Two-sided bounds on the three lowest D levels of charges −1, −2, +6 with masses 10, 1, ∞

Particles 1, 2 and 3 have charges −1, −2, +6 and masses 10, 1, ∞, and move in continuous space. With ħ = 1,
H = p₁²/20 + p₂²/2 − 6/r₁ − 12/r₂ + 2/r₁₂,
where r₁ and r₂ are measured from particle 3.
The D sector has L = 2 and even parity. Its continuum starts at E∞ = −180, the 1s energy of the pair (1, 3). Enclose its lowest levels E₁ ≤ E₂ ≤ E₃, relative to the binding energies Bₖ = E∞ − Eₖ.

Bounds and the final ranges are rounded outwards (lower ends down, upper ends up). Gaps, shortfalls and percentages in the text come from the printed numbers, unless stated otherwise.

Dropping the repulsion. Removing the positive term 2/r₁₂ lowers every level and leaves the hydrogenic energies −180/n₁² − 72/n₂², of which those with both particles above 1s lie in the continuum. So E₁ ≥ −188.000 (1s3d), E₂ ≥ −184.500 (1s4d), E₃ ≥ −182.880 (1s5d) and E₄ ≥ −182.000 (1s6d). Particle 1's orbital is named first. The radial functions begin 1s ∝ exp(−60r₁), 3d ∝ r₂² exp(−4r₂), 4d ∝ r₂²(1 − r₂) exp(−3r₂), 5d ∝ r₂²(1 − 1.6r₂ + 0.549r₂²) exp(−2.4r₂) and 6d ∝ r₂²(1 − 2r₂ + (8/7)r₂² − (4/21)r₂³) exp(−2r₂).

Bazley's projection. Part of the repulsion can be put back: summed over the lowest j of these states, Cauchy–Schwarz gives 1/r₁₂ ≥ Σ |m⟩(D⁻¹)ₘₙ⟨n| with Dₘₙ = ⟨m|r₁₂|n⟩. For 1s3d, 1s4d, 1s5d and 1s6d,
D ≈ [0.875, −0.282, −0.111, −0.0649; −0.282, 1.75, −0.515, −0.202; −0.111, −0.515, 2.88, −0.792; −0.0649, −0.202, −0.792, 4.25],
2D⁻¹ ≈ [2.47, 0.470, 0.206, 0.0985; 0.470, 1.32, 0.288, 0.123; 0.206, 0.288, 0.799, 0.166; 0.0985, 0.123, 0.166, 0.509],
whose diagonal keeps 93%, 88%, 83% and 76% of their mean repulsions 2.67, 1.50, 0.960 and 0.667. Adding such a matrix, unrounded, to the j energies and diagonalizing gives the bounds below, for some of the j tried. States left out keep their energies, and are named in brackets where they set a bound.
j | up to | E₁ ≥ | E₂ ≥ | E₃ ≥ | E₄ ≥
1 | 1s3d | −185.716 | −184.500 (1s4d) | −182.880 (1s5d) | −182.000 (1s6d)
2 | 1s4d | −185.655 | −183.231 | −182.880 (1s5d) | −182.000 (1s6d)
3 | 1s5d | −185.637 | −183.201 | −182.059 | −182.000 (1s6d)
4 | 1s6d | −185.629 | −183.190 | −182.052 | −181.470 (1s7d)
5 | 1s7d | −185.625 | −183.184 | −182.046 | −181.424
15 | 1s17d | −185.615 | −183.174 | −182.035 | −181.414

Temple and Lehmann. Take the bound on E₄ as ρ = −181.414. No level lies between E₃ and ρ, so (H − E₃)(H + 181.414) ≥ 0. Any ψ with ⟨H⟩ < −181.414 and variance σ² then gives E₃ ≥ ⟨H⟩ − σ²/(−181.414 − ⟨H⟩). Temple's bound uses the third Rayleigh–Ritz function, and Lehmann's the function that maximizes the right-hand side, among
ψ = [w₂²P(Ω) + w₁w₂P(Ω − 2) + w₁²P(Ω − 4)] exp(−60r₁ − 2r₂) + [w₂²P(Ω − 1) + w₁w₂P(Ω − 2)] exp(−60r₁ − 7.8r₂) + [w₂²P(Ω − 2) + w₁w₂P(Ω − 3)] exp(−60r₁ − 30r₂),
where wⱼ = xⱼ + iyⱼ, and each P(n) is any polynomial of degree n in r₁, r₂, r₁₂ (absent for n < 0). For φ = w₂² exp(−60r₁ − 2r₂), with θᵢ the angle at particle i,
Hφ/φ ≈ −182 − 6/r₂ + 2/r₁₂,
[H, r₁₂]φ/φ ≈ −3.1/r₁₂ + 6 cos θ₁ + 2 cos θ₂ + 2w₁/(w₂r₁₂),
so a factor 1 + 1.82r₁₂ cancels φ's pole at r₁₂ = 0. The table gives the Ritz upper bound, that function's variance, the two lower bounds, and the gap from Lehmann to Ritz.
Ω | terms | Ritz | σ² | Temple | Lehmann | gap/B₃ | seconds
1 | 5 | −172.7 | 254 | – | – | – | 0.01
2 | 17 | −182.000007 | 5.15e-4 | −182.00089 | −182.00074 | 3.7e-4 | 0.04
3 | 43 | −182.000008 | 3.93e-5 | −182.000076 | −182.000061 | 2.7e-5 | 0.2
4 | 90 | −182.0000085 | 7.04e-6 | −182.000021 | −182.0000169 | 4.2e-6 | 0.4
5 | 165 | −182.00000859 | 3.06e-6 | −182.0000139 | −182.0000122 | 1.8e-6 | 1
6 | 275 | −182.00000859 | 2.83e-6 | −182.0000135 | −182.0000116 | 1.5e-6 | 4
Up to Ω = 1 the Ritz value exceeds −181.414, so no lower bound is given. Interval arithmetic certifies −182.0000116 ≤ E₃ ≤ −182.00000859, and the upper bound gives the scale B₃ ≈ 2.000.

A certificate of 10 terms:
ψ = (1 − 1.3334r₂ + 0.38096r₂²) w₂² exp(−60r₁ − 2r₂) + (−0.19066r₂ + 0.19205r₁₂ − 4.6842r₁r₂ + 4.6787r₁r₁₂) w₂² exp(−60r₁ − 7.8r₂) + (−0.031302 − 0.38563r₁ + 0.078677r₁₂) w₁w₂ exp(−60r₁ − 7.8r₂)
has ⟨H⟩ ≈ −182.000008 and σ² ≈ 8.75e-5. Subtracting 8.75e-5/0.586008 gives E₃ ≥ −182.00016, which is 7.6e-5 B₃ short of the upper bound. Refitting without each term in turn, with unrounded coefficients, multiplies the shortfall by 6000, 6600, 7300, 2.2, 3.5, 3.0, 3.0, 1.5, 1.2, 1.4.

Where the slack in E₃ is. By quadrature, each range of the larger distance holds these shares of the Ritz function's probability and variance:
max(r₁, r₂) | probability at Ω = 4 | σ² at Ω = 2 | σ² at Ω = 4
below 0.008 | < 0.1% | < 0.1% | < 0.1%
0.008 to 0.2 | < 0.1% | 18.2% | 76.1%
0.2 to 3 | 25.5% | 81.7% | 22.3%
3 to 9 | 74.5% | 0.1% | 1.6%
above 9 | < 0.1% | < 0.1% | < 0.1%

Level 2. The lower bound on E₃, rounded down, now serves as ρ = −182.01, with
ψ = [w₂²P(Ω) + w₁w₂P(Ω − 2) + w₁²P(Ω − 4)] exp(−60r₁ − 2.5r₂) + [w₂²P(Ω − 1) + w₁w₂P(Ω − 2)] exp(−60r₁ − 8.7r₂) + [w₂²P(Ω − 2) + w₁w₂P(Ω − 3)] exp(−60r₁ − 30r₂). Its first term has Hφ/φ ≈ −183.125 − 4.5/r₂ + 2/r₁₂.
Ω | terms | Ritz | σ² | Temple | Lehmann | gap/B₂ | seconds
1 | 5 | −183.1250 | 0.00292 | −183.1277 | −183.1277 | 8.6e-4 | 0.01
2 | 17 | −183.12501 | 8.86e-4 | −183.12581 | −183.12566 | 2.1e-4 | 0.06
3 | 43 | −183.1250159 | 5.42e-5 | −183.125065 | −183.125055 | 1.3e-5 | 0.2
4 | 90 | −183.12501604 | 9.12e-6 | −183.1250243 | −183.1250218 | 1.8e-6 | 0.4
5 | 165 | −183.12501604 | 4.82e-6 | −183.1250204 | −183.1250190 | 9.5e-7 | 1
6 | 275 | −183.12501604 | 4.40e-6 | −183.1250200 | −183.1250186 | 8.2e-7 | 4
So −183.1250186 ≤ E₂ ≤ −183.12501604, and the upper bound gives the scale B₂ ≈ 3.125.

A certificate of 9 terms:
ψ = (1 − 0.833r₂ + 0.0112r₁r₂r₁₂ − 0.0112r₁r₁₂²) w₂² exp(−60r₁ − 2.5r₂) + (−0.29r₂ + 0.293r₁₂ − 6.37r₁r₂ + 6.36r₁r₁₂) w₂² exp(−60r₁ − 8.7r₂) + (−0.686r₁) w₁w₂ exp(−60r₁ − 8.7r₂)
has ⟨H⟩ ≈ −183.125017 and σ² ≈ 1.96e-4. Subtracting 1.96e-4/1.115017 gives E₂ ≥ −183.12520, which is 5.9e-5 B₂ short of the upper bound. Refitted without each term in turn, the shortfall grows by factors of 12000, 14000, 1.1, 1.1, 2.8, 4.3, 2.6, 2.6, 1.5.

Lehmann's bound on E₂ at Ω = 4, with other proved values of ρ, each rounded down, and its shortfall from the upper bound −183.12501604:
level that ρ bounds, and how | ρ | E₂ ≥ | shortfall/B₂
E₃, no repulsion | −182.88 | −183.1250423 | 8.4e-6
E₃, Bazley, j = 15 | −182.04 | −183.1250220 | 1.9e-6
E₃, as above | −182.01 | −183.1250218 | 1.8e-6
Lehmann's method can also skip a level. Bazley gives E₄ ≥ −181.42, and if (H − E)(H + 181.42) is negative on a two-dimensional space, then two levels lie in between, so E₂ > E. At Ω = 4 that gives E₂ ≥ −183.1250199, and cuts the shortfall from 1.8e-6 to 1.2e-6 B₂.

Level 1. The lower bound on E₂, rounded down, now serves as ρ = −183.13, with
ψ = [w₂²P(Ω) + w₁w₂P(Ω − 2) + w₁²P(Ω − 4)] exp(−60r₁ − 4.3r₂) + [w₂²P(Ω − 1) + w₁w₂P(Ω − 2)] exp(−60r₁ − 13r₂) + [w₂²P(Ω − 2) + w₁w₂P(Ω − 3)] exp(−60r₁ − 40r₂). Its first term has Hφ/φ ≈ −189.245 + 0.9/r₂ + 2/r₁₂.
Ω | terms | Ritz | σ² | Temple | Lehmann | gap/B₁ | seconds
0 | 1 | −185.0 | 3.47 | −186.9 | −186.9 | 0.34 | 0.01
1 | 5 | −185.526 | 0.579 | −185.77 | −185.579 | 0.0095 | 0.01
2 | 17 | −185.5545 | 0.0643 | −185.582 | −185.5563 | 3.2e-4 | 0.06
3 | 43 | −185.555568 | 0.00269 | −185.5567 | −185.555615 | 8.5e-6 | 0.2
4 | 90 | −185.5555895 | 6.88e-5 | −185.555618 | −185.5555928 | 5.9e-7 | 0.5
5 | 165 | −185.5555898 | 7.35e-6 | −185.5555929 | −185.5555916 | 3.2e-7 | 1
6 | 275 | −185.5555898 | 4.63e-6 | −185.5555918 | −185.5555911 | 2.3e-7 | 5
At Ω = 2, by the unrounded values, Lehmann gives up about 0.0038 in ⟨H⟩ to cut σ² from 0.0643 to 0.0132. So −185.5555911 ≤ E₁ ≤ −185.5555898, and the upper bound gives the scale B₁ ≈ 5.556.

A certificate of 8 terms:
ψ = (1 + 1.4r₂ + 0.02r₁₂ − 0.8r₁r₂ + 0.8r₁r₁₂ + 0.44r₂³) w₂² exp(−60r₁ − 4.3r₂) + (0.066 + 0.92r₁₂) w₂² exp(−60r₁ − 13r₂)
has ⟨H⟩ ≈ −185.555420 and σ² ≈ 0.00154. Subtracting 0.00154/2.42542 gives E₁ ≥ −185.55606, which is 8.5e-5 B₁ short of the upper bound. Refitted without each term in turn, the shortfall grows by factors of 510, 180, 1.5, 1.9, 1.9, 37, 1.8, 3.0.

What mattered for E₁. With the space at Ω = 4 restricted in one way at a time, the unrounded bounds lie this far from the unrounded Ritz value at Ω = 6, in units of B₁:
restriction | terms | Ritz above | Lehmann below
full space | 90 | 5.9e-8 | 5.2e-7
without exp(−60r₁ − 13r₂) | 60 | 8.1e-7 | 1.7e-5
without exp(−60r₁ − 40r₂) | 76 | 8.8e-8 | 5.9e-7
no r₁₂ in P | 47 | 3.4e-6 | 2.8e-4
even powers of r₁₂ in P | 60 | 1.0e-7 | 1.2e-5
P linear in r₁₂ | 73 | 6.3e-8 | 1.5e-6
P quadratic in r₁₂ | 85 | 5.9e-8 | 5.3e-7
only the factor w₂² | 65 | 2.6e-7 | 1.8e-5
exact cusps for each factor and exponential | 60 | 9.6e-7 | 1.5e-5

Bazley's slack. At j = 15, with an eigenvector of about 0.980 1s3d − 0.19 1s4d − 0.048 1s5d − 0.023 1s6d + …, the bound E₁ ≥ −185.615 falls short of the best upper bound by 0.011 B₁. By the unrounded bounds, adding the single state 2p2p recovers 0.32% of the shortfall, 2p3p 0.13% and 3p2p 0.048%. Adding 2s3d, 3d2s or 3s3d recovers under 0.001%. These gains needn't add, and these states together recover 0.43%.

What follows. Far out, particle 2 feels −10/r, so B = 50/ν² defines an effective quantum number ν. The last 3 columns show how far each lower bound falls short of the best upper one, divided by that level's scale.
k | Bₖ | ν | no repulsion | Bazley | Lehmann
1 | 5.5555898 to 5.5555911 | 2.999990 to 2.999991 | 0.44 | 0.011 | 2.3e-7
2 | 3.12501604 to 3.12501860 | 3.999988 to 3.999990 | 0.44 | 0.016 | 8.2e-7
3 | 2.00000859 to 2.00001160 | 4.999985 to 4.999990 | 0.44 | 0.017 | 1.5e-6